Exactly solvable pieces for the spin-1/2 Heisenberg model on the square-octagon lattice, J = (1, 1/4)

Spins 1/2 sit on the infinite square-octagon lattice (4.8²). Its 2D cell has four sites (A1 to A4), and A4(0,−1) is A4 shifted by (0,−1) cells. Each cell's six bonds form two symmetry classes:
class 1, J₁ = 1: A1–A2, A1–A3, A2–A4, A3–A4 (making squares)
class 2, J₂ = 1/4: A1–A4(0,−1), A2–A3(1,0) (making dimers)
H = Σ J Sᵢ·Sⱼ counts each bond once, with ħ = 1. Bound the ground-state energy per site, e.

Decimal bounds are rounded outwards (lower ones down, upper ones up). Gaps and percentages come from the printed numbers.

Let cₖ be the mean of ⟨S·S⟩ over class k. The classes have 1 and 1/2 bonds per site, so e = c₁ + (1/8)c₂. An operator inequality on a small piece, averaged over its symmetry copies, constrains c₁ and c₂ in any state. Minimizing e under such constraints gives a lower bound. A piece's sites are numbered as listed, and a sum of spins shares its letter with its quantum number.

Single bonds allow −3/4 ≤ c₁, c₂ ≤ 1/4, so e ≥ −27/32, with the optimum c = (−3/4, −3/4).

Stars.
(a) On the two-arm star {A1, A2, A3}, K = S₂+S₃ and T = S₁+K give S₁·K = (1/2)T(T+1) − (1/2)K(K+1) − 3/8, with minimum −1 at (K, T) = (1, 1/2) (next 0 at (0, 1/2), then 1/2 at (1, 3/2)). Its two bonds of class 1 give 2c₁ ≥ −1, which the last optimum's −3/2 violates.
(b) On the three-arm star {A1, A2, A3, A4(0,−1)}, K = S₂+S₃+S₄ and T = S₁+K give S₁·K = (1/2)T(T+1) − (1/2)K(K+1) − 3/8, with minimum −5/4 at (K, T) = (3/2, 1) (next −3/4 at (1/2, 0), then 1/4 at (1/2, 1)). Its bonds 1–2, 1–3 (class 1) and 1–4 (class 2) give 2c₁ + c₂ ≥ −5/4, which the last optimum's −9/4 violates.
By (a) and (b), e = (3/8)(2c₁) + (1/8)(2c₁ + c₂) ≥ −3/8 − 5/32 = −17/32, now at c = (−1/2, −1/4).

Complete multipartite pieces.
(c) On the square {A1, A4, A2, A3} (opposite corners first), K = S₁+S₂, L = S₃+S₄ and T = K+L give K·L = (1/2)T(T+1) − (1/2)L(L+1) − (1/2)K(K+1), with minimum −2 at (K, L, T) = (1, 1, 0) (next −1 at (1, 1, 1)). Its four bonds of class 1 give 4c₁ ≥ −2, which the last optimum's −2 just meets.
They gain nothing, as c = (−1/2, −1/4) still satisfies the one inequality kept for these pieces.

Trial states give upper bounds.
Put A2 and A3 down and A1 and A4 up, reversing with each step along the first or second axis. Then 4 of 4 and 2 of 2 bonds are antiparallel, so c = (−1/4, −1/4) and e ≤ −9/32 = −0.28125.
Or isolate the square {A1, A4, A2, A3}, repeated in every cell. Rotation-averaged ground states make all other bonds vanish. On {A1, A4, A2, A3}, the levels are those of (c). So e ≤ (−2)/4 = −1/2 = −0.5.

Each row keeps the pieces above it, except in the last column. Gaps run from the exact fractions above to the −1/2 of the product of pieces, relative to its magnitude.
pieces added | inequalities kept for these pieces (the strongest for each left side) | e ≥ | gap | e ≥ from these and single bonds
single bonds | 4 | −0.8438 | 69% | −0.8438
stars | 3 | −0.5313 | 6.3% | −0.5313
complete multipartite pieces | 1 | −0.5313 | 6.3% | −0.5938
The last column also rests on:
  for complete multipartite pieces, e = (1/8)c₂ + (1/4)(4c₁) ≥ −3/32 − 1/2 = −19/32
Of the inequalities kept in all rows together, one isn't printed above, as no bound in the table needs it.

So −0.5313 ≤ e ≤ −0.5000. The product of pieces, with c = (−1/2, 0), leaves slack 0 in (a) and 1/4 in (b). Multiplied by 3/8 and 1/8, that is 0% and 100% of the gap of 1/32. With e ≤ −1/2, the inequalities above force −0.500 ≤ c₁ ≤ −0.458; −0.334 ≤ c₂ ≤ 0.000. Separable pairs have c₁ ≥ −1/4, so there are entangled bonds in class 1.

Varying J₂ alone needs no new inequality. The bound is then a broken line:
J₂ | optimal c | e ≥
0 to 1 | (−1/2, −1/4) | −1/2 − (1/8)J₂
1 to 2 | (−1/4, −3/4) | −1/4 − (3/8)J₂